Sobolev-type inequalities for a quartic-plus-sextic potential in two dimensions

(a) A particle in two dimensions has H = −∇² + V with V = r⁶/2 + r⁴/2 (ħ²/2m = 1). E₀ is its lowest energy with angular momentum ℓ = 2. Bound E₀ from below by integrals over the classically allowed region.
(b) As in (a), with ℓ = 3.

Bounds are rounded outwards (lower ones down, upper ones up), and integrals are rounded up. Gaps and percentages come from the rounded numbers as printed.

(a) Writing ψ = r²e^(2iθ)f(r) makes f a radial function in 6 dimensions, with ∇²f = f″ + 5f′/r and weight r⁵.

On the line, a well −v binds with energy at most κ², where κ^(2p − 1) = Cₚ∫vᵖ, C₁ = 1/2, C₂ = 3/16 and C₃ = 5/36 (Keller's sharp form of Sobolev's inequality). In the variable ln r, H ≥ μ says that the well r²(μ − V) binds with κ ≤ 2. V increases, so for μ = V(R) it is enough that Cₚ∫r^(2p − 1)(μ − V)ᵖ dr over (0, R) is at most 2^(2p − 1).

With r = Rs, μ − V = a(1 − s⁶) + b(1 − s⁴), where a = R⁶/2 and b = R⁴/2. Let Iₚ = ∫r^(2p − 1)(μ − V)ᵖ over (0, R).

I₁ = R²(3a/8 + b/3) = 3R⁸/16 + R⁶/6. At R = 1.39, with each term rounded up, that is at most 2.613 + 1.203 = 3.816, within the allowed 4, so E₀ ≥ (1/2)·1.39⁶ + (1/2)·1.39⁴ > 5.472.

I₂ = R⁴(9a²/80 + 27ab/140 + b²/12) = 9R¹⁶/320 + 27R¹⁴/560 + R¹²/48. At R = 1.515, with each term rounded up, that is at most 21.67 + 16.18 + 3.05 = 40.9, within the allowed 128/3, so E₀ ≥ (1/2)·1.515⁶ + (1/2)·1.515⁴ > 8.679.

I₃ = R⁶(a³/24 + 139a²b/1320 + 5ab²/56 + 8b³/315) = R²⁴/192 + 139R²²/10560 + 5R²⁰/448 + R¹⁸/315. At R = 1.5, with each term rounded up, that is at most 87.7 + 98.5 + 37.2 + 4.7 = 228.1, within the allowed 1152/5, so E₀ ≥ (1/2)·1.5⁶ + (1/2)·1.5⁴ = 1053/128 > 8.226.

Upper bound. The mean energy of any trial state is at least E₀. The state f = e^(−ar²/2) has ⟨rⁿ⁺²⟩/⟨rⁿ⟩ = (n + 6)/(2a), and kinetic energy 3a. So ⟨H⟩ = 3a + 30/a³ + 6/a², which has a minimum near a = 2.52, and a = 5/2 gives E₀ ≤ 15/2 + 48/25 + 24/25 = 519/50 = 10.38.

A more flexible state does better. Take f = (1 + 7r²/4)φ with φ = e^(−7r²/4), so that f′/φ = −49r³/8. Averaging over the normalized φ², ⟨rⁿ⁺²⟩/⟨rⁿ⟩ = (n + 6)/7, so ⟨r²⟩ = 6/7, ⟨r⁴⟩ = 48/49, ⟨r⁶⟩ = 480/343, ⟨r⁸⟩ = 5760/2401 and ⟨r¹⁰⟩ = 11520/2401. Then
  norm = ⟨49r⁴/16 + 7r²/2 + 1⟩ = 3 + 3 + 1 = 7
  kinetic = ⟨2401r⁶/64⟩ = 105/2
  potential = ⟨49r¹⁰/32 + 105r⁸/32 + 9r⁶/4 + r⁴/2⟩ = 360/49 + 2700/343 + 1080/343 + 24/49 = 132/7
and E₀ ≤ (105/2 + 132/7)/7 = 999/98 < 10.194.

So 8.679 ≤ E₀ ≤ 10.194, a gap of 15% of the height above the bottom of the well. Numerically (uncertified) E₀ ≈ 10.1545. On the same scale the lower bounds 5.472, 8.679 and 8.226 miss it by 46%, 15% and 19%, and the upper bounds 10.380 and 10.194 by 2.2% and 0.39%.

(b) Writing ψ = r³e^(3iθ)f(r) makes f a radial function in 8 dimensions, with ∇²f = f″ + 7f′/r and weight r⁷.

In the variable ln r, H ≥ μ says that the well r²(μ − V) binds with κ ≤ 3. V increases, so for μ = V(R) it is enough that Cₚ∫r^(2p − 1)(μ − V)ᵖ dr over (0, R) is at most 3^(2p − 1).

With r = Rs, μ − V = a(1 − s⁶) + b(1 − s⁴), where a = R⁶/2 and b = R⁴/2.

I₁ = R²(3a/8 + b/3) = 3R⁸/16 + R⁶/6. At R = 1.45, with each term rounded up, that is at most 3.664 + 1.55 = 5.214, within the allowed 6, so E₀ ≥ (1/2)·1.45⁶ + (1/2)·1.45⁴ > 6.85.

I₂ = R⁴(9a²/80 + 27ab/140 + b²/12) = 9R¹⁶/320 + 27R¹⁴/560 + R¹²/48. At R = 1.645, with each term rounded up, that is at most 80.9 + 51.3 + 8.2 = 140.4, within the allowed 144, so E₀ ≥ (1/2)·1.645⁶ + (1/2)·1.645⁴ > 13.56.

I₃ = R⁶(a³/24 + 139a²b/1320 + 5ab²/56 + 8b³/315) = R²⁴/192 + 139R²²/10560 + 5R²⁰/448 + R¹⁸/315. At R = 1.64, with each term rounded up, that is at most 747 + 702 + 222 + 24 = 1695, within the allowed 8748/5, so E₀ ≥ (1/2)·1.64⁶ + (1/2)·1.64⁴ > 13.34.

Upper bound. The state f = e^(−ar²/2) has ⟨rⁿ⁺²⟩/⟨rⁿ⟩ = (n + 8)/(2a), and kinetic energy 4a. So ⟨H⟩ = 4a + 60/a³ + 10/a², which has a minimum near a = 2.77, and a = 3 gives E₀ ≤ 12 + 20/9 + 10/9 = 46/3 < 15.34.

A more flexible state does better. Take f = (1 + 3r²/2)φ with φ = e^(−7r²/4), so that f′/φ = −21r³/4 − r/2. Averaging over the normalized φ², ⟨rⁿ⁺²⟩/⟨rⁿ⟩ = (n + 8)/7, so ⟨r²⟩ = 8/7, ⟨r⁴⟩ = 80/49, ⟨r⁶⟩ = 960/343, ⟨r⁸⟩ = 1920/343 and ⟨r¹⁰⟩ = 30720/2401. Then
  norm = ⟨9r⁴/4 + 3r² + 1⟩ = 180/49 + 24/7 + 1 = 397/49
  kinetic = ⟨441r⁶/16 + 21r⁴/4 + r²/4⟩ = 540/7 + 60/7 + 2/7 = 86
  potential = ⟨9r¹⁰/8 + 21r⁸/8 + 2r⁶ + r⁴/2⟩ = 34560/2401 + 720/49 + 1920/343 + 40/49 = 85240/2401
and E₀ ≤ (86 + 85240/2401)/(397/49) < 15.00.

So 13.56 ≤ E₀ ≤ 15.00, a gap of 9.6% of the height above the bottom of the well. Numerically (uncertified) E₀ ≈ 14.932. On the same scale the lower bounds 6.85, 13.56 and 13.34 miss it by 54%, 9.2% and 11%, and the upper bounds 15.34 and 15.00 by 2.7% and 0.46%.